Free energy of the hard-core lattice gas on a two-dimensional net with coordination 2, 3, 5 and 6

The infinite net has sites A, B, C and D in each cell (x,y). The bonds are A–A(0,1), A–C, A–C(0,−1), A–D, A–D(0,−1), B–C, B–D(−1,0), C–C(0,1) and their translates, where a bare letter means cell 0. Each site holds n = 0 or 1 particles. The Boltzmann weight has a factor (1 − nᵢnⱼ) for each bond and 3^nᵢ for each site. Z sums these weights on a box of N sites with free boundaries. Bound p = lim (ln Z)/N, which is −βf per site.

Bounds are rounded outwards (lower ones down, upper ones up). Gaps and percentages come from the printed numbers.

Label sublattices by y mod 2, and give the states 0, 1 independent probabilities (1, 0) on A, B and C₀; (1/4, 3/4) on C₁ and D, which breaks no exclusion. By Gibbs–Bogoliubov, p is at least any state's entropy plus its mean log weight, here 0.2109 + (9/32) ln 3, so p ≥ 0.5198.

Order the sites by y, then x, then letter, and write the weight as a product of one factor W per site, which depends on that site and on a few earlier ones, its shield. Summing over the last site turns its W into a number R(shield), and so on backwards, so each site multiplies Z by between min R and max R. Moving a positive factor from some sites in one W to their translates in another leaves p unchanged, and can make R more even. Each site is numbered 0, and its shield 1, 2, … is the first k of its list, but always includes those before the semicolon, with which it interacts.
A: D(0,−1), C(0,−1), A(0,−1); D(−1,0), C(1,−1), A(1,−1), D(1,−1), C(−1,0), A(−1,0), C(2,−1)
B: D(−1,0); A, C(0,−1), C(−1,0), C(1,−1), A(−1,0), A(1,−1), D(1,−1), C(2,−1), C(−2,0)
C: B, A, C(0,−1); C(−1,0), C(1,−1), A(−1,0), D(−1,0), A(1,−1), D(1,−1), C(2,−1)
D: A; C, C(1,−1), A(1,−1), D(1,−1), C(−1,0), A(−1,0), D(−1,0), C(2,−1), A(2,−1)
States that break an exclusion within the shield cannot occur, and are left out.

With nothing moved, only the sites that interact with site 0 matter.
A: With the exclusion already obeyed on 1–3 and 2–3, W = (1 − n₀n₁)(1 − n₀n₂)(1 − n₀n₃) · 3^n₀, so R(000) = 1 + 3 = 4, and otherwise R = 1.
B: W = (1 − n₀n₁) · 3^n₀, so R(0) = 1 + 3 = 4, R(1) = 1.
C: With the exclusion already obeyed on 2–3, W = (1 − n₀n₁)(1 − n₀n₂)(1 − n₀n₃) · 3^n₀, so R(000) = 1 + 3 = 4, and otherwise R = 1.
D: W = (1 − n₀n₁) · 3^n₀, so R(0) = 1 + 3 = 4, R(1) = 1.
Hence 1 × 1 × 1 × 1 ≤ e^(4p) ≤ 4 × 4 × 4 × 4, and 0.000 ≤ p ≤ 1.387.

At k = 1, move factors from 3 of A to 0 of A; 2 of A to 0 of C; 1 of A to 0 of D; 1 of B to 0 of D; 2 of C to 0 of A; 1 of C to 0 of B; 3 of C to 0 of C and 1 of D to 0 of A.
A: With the exclusion already obeyed on 1–3 and 2–3, W = (1 − n₀n₁)(1 − n₀n₂)(1 − n₀n₃) · 3^n₀ · (3/5)^(n₀ − n₃) · (9/7)^(n₁ + n₂) · (5/8)^n₀ · (5/9)^n₀, so R(000) = 1 + 5/8 = 13/8, R(001) = 5/3, R(010) = R(100) = 9/7, R(110) = 81/49.
B: W = (1 − n₀n₁) · 3^n₀ · (17/6)^n₁ · (5/8)^n₀, so R(0) = 1 + 15/8 = 23/8, R(1) = 17/6.
C: With the exclusion already obeyed on 2–3, W = (1 − n₀n₁)(1 − n₀n₂)(1 − n₀n₃) · 3^n₀ · (7/9)^n₀ · (8/5)^(−n₀ + n₁ + n₂ + n₃), so R(000) = 1 + 35/24 = 59/24, R(001) = R(010) = R(100) = 8/5, R(101) = R(110) = 64/25.
D: W = (1 − n₀n₁) · 3^n₀ · (7/9)^n₀ · (6/17)^n₀ · (9/5)^n₁, so R(0) = 1 + 14/17 = 31/17, R(1) = 9/5.
Hence 9/7 × 17/6 × 8/5 × 9/5 ≤ e^(4p) ≤ 5/3 × 23/8 × 64/25 × 31/17, and 0.587 ≤ p ≤ 0.777.

Next, arbitrary moved factors are optimized for each side separately, the lower one by a local search. The upper bound is then the Markov entropy decomposition, which replaces the entropy per site by that of a site given its shield. Gaps are relative to Δ ≈ 0.693, the midpoint of the best bounds.
k | shield states | p ≥ | p ≤ | gap/Δ | time
1 | 15 | 0.653 | 0.763 | 16% | 0.1 s
2 | 18 | 0.662 | 0.737 | 11% | 0.1 s
3 | 23 | 0.677 | 0.708 | 4.5% | 0.1 s
4 | 43 | 0.682 | 0.707 | 3.6% | 0.1 s
6 | 126 | 0.6894 | 0.6975 | 1.2% | 0.2 s
8 | 322 | 0.6914 | 0.6949 | 0.51% | 0.3 s
10 | 1,015 | 0.69238 | 0.69331 | 0.13% | 1 s

The Bethe approximation, 0.7107, lies 2.5% of Δ above the best upper bound. At k = 8, the upper bound is 1.387 with nothing moved, 0.7626 with one-site factors, 0.6983 with pairs, 0.6950 with triples and 0.6949 with four-site factors, as with all factors.

The local distribution that attains the k = 10 upper bound has, uncertified, ⟨nᵢ⟩ = 0.290, against 0.281 in the product state. With the weight 3^(nᵢ) changed to w^(nᵢ), w = 30/11 gives p ≤ 0.66593 and w = 33/10 gives p ≤ 0.72116. As p is convex in ln w, with slope ⟨nᵢ⟩, chords to p ≥ 0.69238 prove 0.277 ≤ ⟨nᵢ⟩ ≤ 0.302, averaged over sites. For the entropy s = p − ⟨nᵢ⟩ ln(3) that means 0.360 ≤ s ≤ 0.389, out of ln 2 = 0.693.